Ground-state phase diagram of the 3-state Potts model on the honeycomb lattice

The infinite honeycomb lattice consists of the integer points (x, y) with x − y not divisible by 3, with metric R² = x² + xy + y². Each site has one of 3 colours s, and H = Σ J δ(sᵢ, sⱼ), counting each pair once, with couplings labelled by symmetry class.

class | R² | example | pairs per site
1 | 1 | (1,0) to (0,1) | 3/2
4 | 7 | (−2,0) to (0,1) | 3
5 | 9 | (−2,0) to (1,0) | 3

Bound the ground-state energy per site, E₀, for all real J₁, J₄ and J₅.

With spatial averages P = ⟨δ(sᵢ, sⱼ)⟩, the energy per site is E = (3/2)J₁P₁ + 3J₄P₄ + 3J₅P₅. An inequality that holds in every state of a small cluster can be averaged over all the cluster's symmetry images. That makes it a linear constraint on these moments in any configuration, periodic or not. Below, a, b, c, … are the values on a cluster's sites, in order, and brackets give the classes of their pairs.

On the triangle a (−2,0), b (1,0), c (0,1) [bc in class 1; ac in 4; ab in 5], weights 1, 1, −1 give ⟨Σ N²⟩ = 3 − 2P₁ − 2P₄ + 2P₅ ≥ 1, or L₁ = 1 − P₁ − P₄ + P₅ ≥ 0. Here N is the total weight of the sites of one colour, and 3 integers with a given sum have the least Σ N² when as equal as possible.
On the sites of L₁, weights 1, −1, 1 give ⟨Σ N²⟩ = 3 − 2P₁ + 2P₄ − 2P₅ ≥ 1, or L₂ = 1 − P₁ + P₄ − P₅ ≥ 0.
On the sites of L₁, weights −1, 1, 1 give ⟨Σ N²⟩ = 3 + 2P₁ − 2P₄ − 2P₅ ≥ 1, or L₃ = 1 + P₁ − P₄ − P₅ ≥ 0.
On the parallelogram a (2,0), b (1,0), c (0,1), d (−1,1) [ab, bc, cd in 1; da in 4], one of a = b, b = c, c = d, d ≠ a must fail. Their failure rates obey 3(1 − P₁) + (P₄) ≥ 1, or L₄ = 2 − 3P₁ + P₄ ≥ 0.
On (1,0), (2,0), (0,1) [ab, ac in 1; bc in a further class 2, with R² = 3], weights −1, 1, 1 give ⟨Σ N²⟩ = 3 − 4P₁ + 2P₂ ≥ 1, or 1 − 2P₁ + P₂ ≥ 0. On the centred triangle a (−1,0), b (2,0), c (0,1), d (−1,3) [ac, bc, cd in 2; ab, ad, bd in 5], weights 1, 1, −1, 1 give ⟨Σ N²⟩ = 4 + 6P₅ − 6P₂ ≥ 1+1, or 1 + 3P₅ − 3P₂ ≥ 0. Adding these two with weights 3 and 1 cancels P₂ and leaves L₅ = 4 − 6P₁ + 3P₅ ≥ 0.
On a (1,0), b (2,0), c (0,1), d (3,1), e (0,2) [ab, ac, ce in 1; ae, bc, bd in 2; be in a further class 3, with R² = 4; ad, de in 4; cd in 5], weights 1, −1, −1, 1, 1 give ⟨Σ N²⟩ = 5 − 6P₁ + 4P₄ − 2P₅ + 2P₂ − 2P₃ ≥ 1, or 2 − 3P₁ + 2P₄ − P₅ + P₂ − P₃ ≥ 0. On a (1,0), b (0,1), c (2,1), d (3,1), e (0,2) [ab, be, cd in 1; ac, ae, ce in 2; bc in 3; ad, de in 4; bd in 5], weights 1, −1, −1, 1, 1 give ⟨Σ N²⟩ = 5 − 6P₁ + 4P₄ − 2P₅ − 2P₂ + 2P₃ ≥ 1, or 2 − 3P₁ + 2P₄ − P₅ − P₂ + P₃ ≥ 0. Adding these two cancels P₂ and P₃ and leaves 4 − 6P₁ + 4P₄ − 2P₅ ≥ 0, or L₆ = 2 − 3P₁ + 2P₄ − P₅ ≥ 0.
On (1,0), (3,1), (0,2) [ac in 2; ab, bc in 4], weights 1, −1, 1 give ⟨Σ N²⟩ = 3 − 4P₄ + 2P₂ ≥ 1, or 1 − 2P₄ + P₂ ≥ 0. On (1,−1), (−2,0), (0,2) [ab, ac in 4; bc in a further class 6, with R² = 12], weights −1, 1, 1 give ⟨Σ N²⟩ = 3 − 4P₄ + 2P₆ ≥ 1, or 1 − 2P₄ + P₆ ≥ 0. On a (0,−2), b (3,−2), c (−1,0), d (1,0), e (2,0), f (0,1) [de, df in 1; ac, be, cf, ef in 2; bd, cd in 3; ad in 4; ab, af, bf, ce in 5; ae, bc in 6], weights 2, 1, −1, −1, −1, 1 give ⟨Σ N²⟩ = 9 − 4P₄ + 12P₅ − 10P₂ − 6P₆ ≥ 1, or 4 − 2P₄ + 6P₅ − 5P₂ − 3P₆ ≥ 0. Adding these three with weights 5, 3 and 1 cancels P₂ and P₆ and leaves 12 − 18P₄ + 6P₅ ≥ 0, or L₇ = 2 − 3P₄ + P₅ ≥ 0.
On a (1,−1), b (−2,0), c (1,0), d (0,1), e (3,1), f (0,2), with [ab] for δ(a, b), add these lines, whose means follow the arrows:
  −([ac] + [cd] + [df]) → −3P₁
  [ab] + [af] + [bd] + [ce] + [ef] → 5P₄
  −([bc] + [de]) → −2P₅
Over 3⁶ states the least sum is −2, so L₈ = 2 − 3P₁ + 5P₄ − 2P₅ ≥ 0.
On a (0,−1), b (1,−1), c (−1,0), d (2,0), e (−1,1), f (2,1), g (0,2), k (1,2), add:
  [ab] + [ac] + [ce] + [df] + [fk] + [gk] → 6P₁
  [ad] + [bf] + [bg] + [cg] + [de] + [ek] → 6P₄
  [ag] + [bk] + [cd] + [ef] → 4P₅
Over 3⁸ states the least sum is 2, so L₉ = −1 + 3P₁ + 3P₄ + 2P₅ ≥ 0.
On a (2,−2), b (3,−2), c (0,−1), d (1,−1), e (3,−1), f (−1,0), g (2,0), k (−1,1), l (0,1), m (2,1), o (0,2), p (1,2), add:
  3([ad] + [cd] + [eg] + [gm] + [kl] + [lo]) + [ab] + [be] + [cf] + [fk] + [mp] + [op] → 24P₁
  −3([af] + [al] + [bc] + [bm] + [cg] + [dm] + [do] + [el] + [ep] + [fo] + [gk] + [kp]) → −36P₄
  −2([ak] + [am] + [ce] + [co] + [eo] + [km]) → −12P₅
  2([ae] + [ck] + [mo]) − 2([dg] + [dl] + [gl]) → 0, in class 2
Over 3¹² states the least sum is −24, so L₁₀ = 2 + 2P₁ − 3P₄ − P₅ ≥ 0.
On the sites of L₁₀, add:
  −([ad] + [cd] + [eg] + [gm] + [kl] + [lo]) − 3([ab] + [be] + [cf] + [fk] + [mp] + [op]) → −24P₁
  3([al] + [cg] + [dm] + [do] + [el] + [gk]) + 2([af] + [bc] + [bm] + [ep] + [fo] + [kp]) → 30P₄
  −2([ak] + [am] + [bl] + [ce] + [co] + [dp] + [eo] + [fg] + [km]) → −18P₅
  2([ae] + [ck] + [mo]) − 2([ac] + [em] + [ko]) → 0, in class 2
Over 3¹² states the least sum is −18, so L₁₁ = 3 − 4P₁ + 5P₄ − 3P₅ ≥ 0.
On the sites of L₁₀, add:
  3([ab] + [be] + [cf] + [fk] + [mp] + [op]) + 2([ad] + [cd] + [eg] + [gm] + [kl] + [lo]) → 30P₁
  −([af] + [bc] + [bm] + [ep] + [fo] + [kp]) − 3([al] + [cg] + [dm] + [do] + [el] + [gk]) → −24P₄
  −([ak] + [am] + [ce] + [co] + [eo] + [km]) − 4([bl] + [dp] + [fg]) → −18P₅
  [bd] + [bg] + [df] + [fl] + [gp] + [lp] − 2([dg] + [dl] + [gl]) → 0, in class 2
Over 3¹² states the least sum is −18, so L₁₂ = 3 + 5P₁ − 4P₄ − 3P₅ ≥ 0.
On the sites of L₁₀, add:
  −3([ab] + [ad] + [be] + [cd] + [cf] + [eg] + [fk] + [gm] + [kl] + [lo] + [mp] + [op]) → −36P₁
  3([af] + [al] + [bc] + [bm] + [cg] + [dm] + [do] + [el] + [ep] + [fo] + [gk] + [kp]) → 36P₄
  −3([ak] + [am] + [ce] + [co] + [eo] + [km]) → −18P₅
  2([ae] + [ck] + [mo]) + [bd] + [bg] + [df] + [fl] + [gp] + [lp] − 2([ac] + [dg] + [dl] + [em] + [gl] + [ko]) → 0, in class 2
Over 3¹² states the least sum is −24, so L₁₃ = 4 − 6P₁ + 6P₄ − 3P₅ ≥ 0.
On the sites of L₁₀, add:
  5([ab] + [ad] + [be] + [cd] + [cf] + [eg] + [fk] + [gm] + [kl] + [lo] + [mp] + [op]) → 60P₁
  −4([af] + [bc] + [bm] + [ep] + [fo] + [kp]) − 6([al] + [cg] + [dm] + [do] + [el] + [gk]) → −60P₄
  −2([bl] + [dp] + [fg]) − 4([ak] + [am] + [ce] + [co] + [eo] + [km]) → −30P₅
  4([ae] + [ck] + [mo]) + [bd] + [bg] + [df] + [fl] + [gp] + [lp] − 3([ac] + [dg] + [dl] + [em] + [gl] + [ko]) → 0, in class 2
Over 3¹² states the least sum is −40, so L₁₄ = 4 + 6P₁ − 6P₄ − 3P₅ ≥ 0.

These, with the obvious P₁ ≥ 0, P₄ ≥ 0 and P₅ ≥ 0, enclose a polytope with 14 vertices. As E is linear, its least value at a vertex bounds E₀ from below.

vertex | k with Lₖ = 0 | P₁ | P₄ | P₅ | E
I | 1, 2, 3, 4, 6, 7, 10 | 1 | 1 | 1 | (3J₁ + 6J₄ + 6J₅)/2
II | 2, 3, 8, 11, 12 | 0 | 0 | 1 | 3J₅
III | 1, 5 | 2/3 | 1/3 | 0 | J₁ + J₄
IV | 9 | 1/3 | 0 | 0 | J₁/2
V | 7, 10, 14 | 0 | 2/3 | 0 | 2J₄
VI | 1, 4, 5 | 5/6 | 1/2 | 1/3 | (5J₁ + 6J₄ + 4J₅)/4
VII | 2, 6, 11, 13 | 2/3 | 1/3 | 2/3 | J₁ + J₄ + 2J₅
VIII | 3, 10, 12, 14 | 1/3 | 2/3 | 2/3 | (J₁ + 4J₄ + 4J₅)/2
IX | 9 | 0 | 0 | 1/2 | 3J₅/2
X | 12, 14 | 0 | 1/2 | 1/3 | (3J₄ + 2J₅)/2
XI | 4, 5, 6, 8, 13 | 2/3 | 0 | 0 | J₁
XII | 1, 7 | 1/3 | 2/3 | 0 | (J₁ + 4J₄)/2
XIII | 9 | 0 | 1/3 | 0 | J₄
XIV | 8, 11, 13 | 5/9 | 1/9 | 4/9 | (5J₁ + 2J₄ + 8J₅)/6

Periodic structures realize these:
I: colour 1 everywhere.
II: colour 1 where x − y ≡ 2 mod 3; otherwise colour 2 (2-site cell).
III: colour 1 where x − y ≡ 1, 2 mod 9; colour 2 for 7, 8; otherwise colour 3 (6-site cell).
IV: colour 1 where x − y ≡ 1, 8 mod 9; colour 2 for 5, 7; otherwise colour 3 (6-site cell).
V: colour 1 where x − y ≡ 1, 5 mod 9; colour 2 for 4, 8; otherwise colour 3 (6-site cell).
VI: colour 1 where x − y ≡ 1, 2, 4, 5 mod 12; otherwise colour 2 (8-site cell).
VII: colour 1 where y ≡ 0, 1 mod 4; otherwise colour 2 (8-site cell).
VIII: colour 1 where 4x − y ≡ 1, 2, 4, 11 mod 12; otherwise colour 2 (8-site cell).
IX: colour 1 at (0,1), (2,1); colour 2 at (1,0), (0,2), (1,3); otherwise colour 3, with periods (2,2), (−2,4) (8-site 2×2 cell).
X: colour 1 at (0,−1), (2,0), (0,1), (1,3); colour 2 at (1,0), (−1,1), (1,2), (0,4); otherwise colour 3, with periods (3,−3), (3,3) (12-site cell).
XI: colour 1 at (0,−1), (1,−1), (−1,0), (1,0), (−1,1), (0,1); colour 2 at (5,0), (5,1), (0,2), (1,2), (1,3), (0,4); otherwise colour 3, with periods (3,3), (−3,6) (18-site 3×3 cell).
XII: colour 1 at (1,0), (5,0), (0,1), (5,1), (0,5), (1,5); colour 2 at (−1,0), (4,0), (−1,1), (3,1), (0,2), (1,2); otherwise colour 3, with periods (3,3), (−3,6) (18-site 3×3 cell).
XIII: colour 1 at (0,−1), (5,0), (0,1), (2,1), (1,3), (1,5); colour 2 at (−1,0), (1,0), (3,1), (5,1), (1,2), (0,5); otherwise colour 3, with periods (3,3), (−3,6) (18-site 3×3 cell).

No structure was found for XIV, so the bounds do not meet everywhere. At J₁ = −3, J₄ = 2, J₅ = −1, for example, XIV and II give −19/6 ≤ E₀ ≤ −3, a gap of 2.4% of the range of the realized vertices' energies, −3 to 4. A realized vertex is a ground state wherever no adjacent vertex (in brackets) is lower, for example:
VII: J₁ + 4J₄ + 2J₅ ≥ 0 (I), J₅ ≥ J₁ + J₄ (II), J₄ + 2J₅ ≤ 0 (XI), J₁ + 4J₄ + 4J₅ ≤ 0 (XIV).
VIII: J₁ + J₄ + J₅ ≥ 0 (I), 2J₅ ≥ J₁ + 4J₄ (II), J₁ + 4J₅ ≤ 0 (V), J₁ + J₄ + 2J₅ ≤ 0 (X).
IX: J₅ ≥ 0 (II), J₁ ≥ 3J₅ (IV), 2J₄ ≥ 3J₅ (XIII).
X: 4J₅ ≥ 3J₄ (II), J₄ ≥ 2J₅ (V), J₁ + J₄ + 2J₅ ≥ 0 (VIII).
XI: J₁ + 6J₄ + 6J₅ ≥ 0 (I), 3J₅ ≥ J₁ (II), J₄ ≥ 0 (III), J₁ ≤ 0 (IV), J₁ + 6J₄ + 4J₅ ≥ 0 (VI), J₄ + 2J₅ ≥ 0 (VII), 2J₄ + 8J₅ ≥ J₁ (XIV).
XII: J₁ + J₄ + 3J₅ ≥ 0 (I), J₁ ≥ 2J₄ (III), J₁ ≤ 0 (V).
XIII: J₁ ≥ 2J₄ (IV), J₄ ≥ 0 (V), 3J₅ ≥ 2J₄ (IX).

The last table starts from the box in which each moment has its own range, and admits the Lₖ by cluster size. It counts the region's vertices and those that a structure realizes. The searches whose results were kept took 2 s.

inequalities | vertices | realized | relative volume
none | 8 | 2 | 2.58
up to 3 sites | 5 | 2 | 1.29
up to 4 sites | 8 | 5 | 1.20
up to 5 sites | 8 | 5 | 1.18
up to 6 sites | 10 | 7 | 1.08
up to 8 sites | 12 | 10 | 1.06
up to 12 sites | 14 | 13 | 1.00